Glauber dynamics of the Ising model with mixed couplings in a field on the rectangular lattice

Every site of the rectangular lattice (each site has 2 horizontal bonds and 2 vertical bonds) has a spin + or −. A configuration's weight has a factor 5/3 per horizontal bond with equal spins, 2/5 per vertical bond with equal spins and 2 per +. At rate 1 each site is redrawn given the rest. Bound the generator's least nonzero decay rate Δ, for all large periodic systems whose sides are multiples of 6 cells.

All bounds and ranges are rounded outwards (lower limits down, upper ones up).

Dobrushin's bound. A one-site difference between two coupled copies heals at rate 1. It spreads to a neighbour no faster than its influence, the total variation by which it changes that neighbour's law. So Δ ≥ 1 − Σ influence. Throughout, outside neighbours are treated as independent, even if shared or adjacent, which only adds cases. A site's law, as one neighbour (the partner) changes, with one row for each value of its odds:
other neighbours | odds +:− without the partner | P(+) if the partner is +, − | influence (decimals rounded up)
horizontal bond:
horizontal +, vertical ++ | 8:15 | 8/17, 8/33 | 128/561
horizontal +, vertical +− | 10:3 | 50/59, 2/3 | 32/177
horizontal +, vertical −− | 125:6 | 625/643, 25/27 | 800/17361
horizontal −, vertical ++ | 24:125 | 8/33, 72/697 | 0.1392
horizontal −, vertical +− | 6:5 | 2/3, 18/43 | 32/129
horizontal −, vertical −− | 15:2 | 25/27, 9/11 | 32/297
vertical bond:
horizontal ++, vertical + | 20:9 | 8/17, 50/59 | 378/1003
horizontal ++, vertical − | 125:9 | 50/59, 625/643 | 0.1246
horizontal +−, vertical + | 4:5 | 8/33, 2/3 | 14/33
horizontal +−, vertical − | 5:1 | 2/3, 25/27 | 7/27
horizontal −−, vertical + | 36:125 | 72/697, 18/43 | 0.3154
horizontal −−, vertical − | 9:5 | 18/43, 9/11 | 189/473
Here 1 − (2·32/129 + 2·14/33) is about −0.34, so it fails.

Pairs. Minus the generator is a sum H of projectors hₓ = 1 − (conditional average over site x), which commute unless adjacent, so H² ≥ H + Σ{h,h′} over bonds. Also {h,h′} ≥ −c(h + h′), with c the two sites' maximal correlation given the rest. The largest distinct values:
bond | their odds without each other | joint weights | c²
horizontal | 6:5, 6:5 | [[36,18], [18,25]] | 576²/(54·43·54·43) = 1024/16641
vertical | 4:5, 4:5 | [[16,50], [50,25]] | 2100²/(66·75·66·75) = 196/1089
So the largest c on each bond equals the largest influence, and this gains nothing on Dobrushin.

Clusters. A semidefinite program shares the products in H² among the bonds and the connected sets of k sites, so that each set's Σb{h,h′} + Σah is ≥ 0 for every boundary. Then Δ ≥ 1 − Σa, summed over the sets that contain a site.
k | shapes | boundary cases | Δ ≥ (each a constant) | Δ ≥ (each a depends on the neighbours) | unknowns in the latter | seconds
2 | 2 | 42 | fails (≈ −0.34) | fails (≈ −0.12) | 24 | 0.03
3 | 3 | 312 | fails (≈ −0.24) | fails (≈ −0.076) | 113 | 0.4
4 | 9 | 2428 | fails (≈ −0.16) | fails (≈ −0.041) | 359 | 30

Upper bound. Δ ≤ ⟨H²⟩/⟨H⟩ for any test function. Take Σεₓuₓ, with u = 1, −1 on +, − and ε changing sign across vertical bonds only. With dₓ = hₓuₓ, the ratio is 1 + 2Σ_bonds Re(ε*ε′)⟨dd′⟩/Σ_sites |ε|²⟨d²⟩. Each average lies between its extremes over all boundary conditions of a surrounding patch:
patch | ⟨d²⟩ | ⟨dd′⟩ horizontal | ⟨dd′⟩ vertical | Δ ≤
8 sites (0.01 s) | 0.277 to 0.76 | −0.17 to −0.026 | 0.093 to 0.289 | 0.687
10 sites (0.01 s) | 0.3 to 0.715 | −0.154 to −0.03 | 0.096 to 0.267 | 0.648
14 sites (0.04 s) | 0.327 to 0.688 | −0.128 to −0.039 | 0.115 to 0.248 | 0.553
20 sites (0.6 s) | 0.364 to 0.652 | −0.119 to −0.044 | 0.125 to 0.231 | 0.482
Per cell, the last is 1 + (−2·0.044 − 2·0.125)/(0.652). So Δ ≤ 0.482, and none of these lower bounds is positive.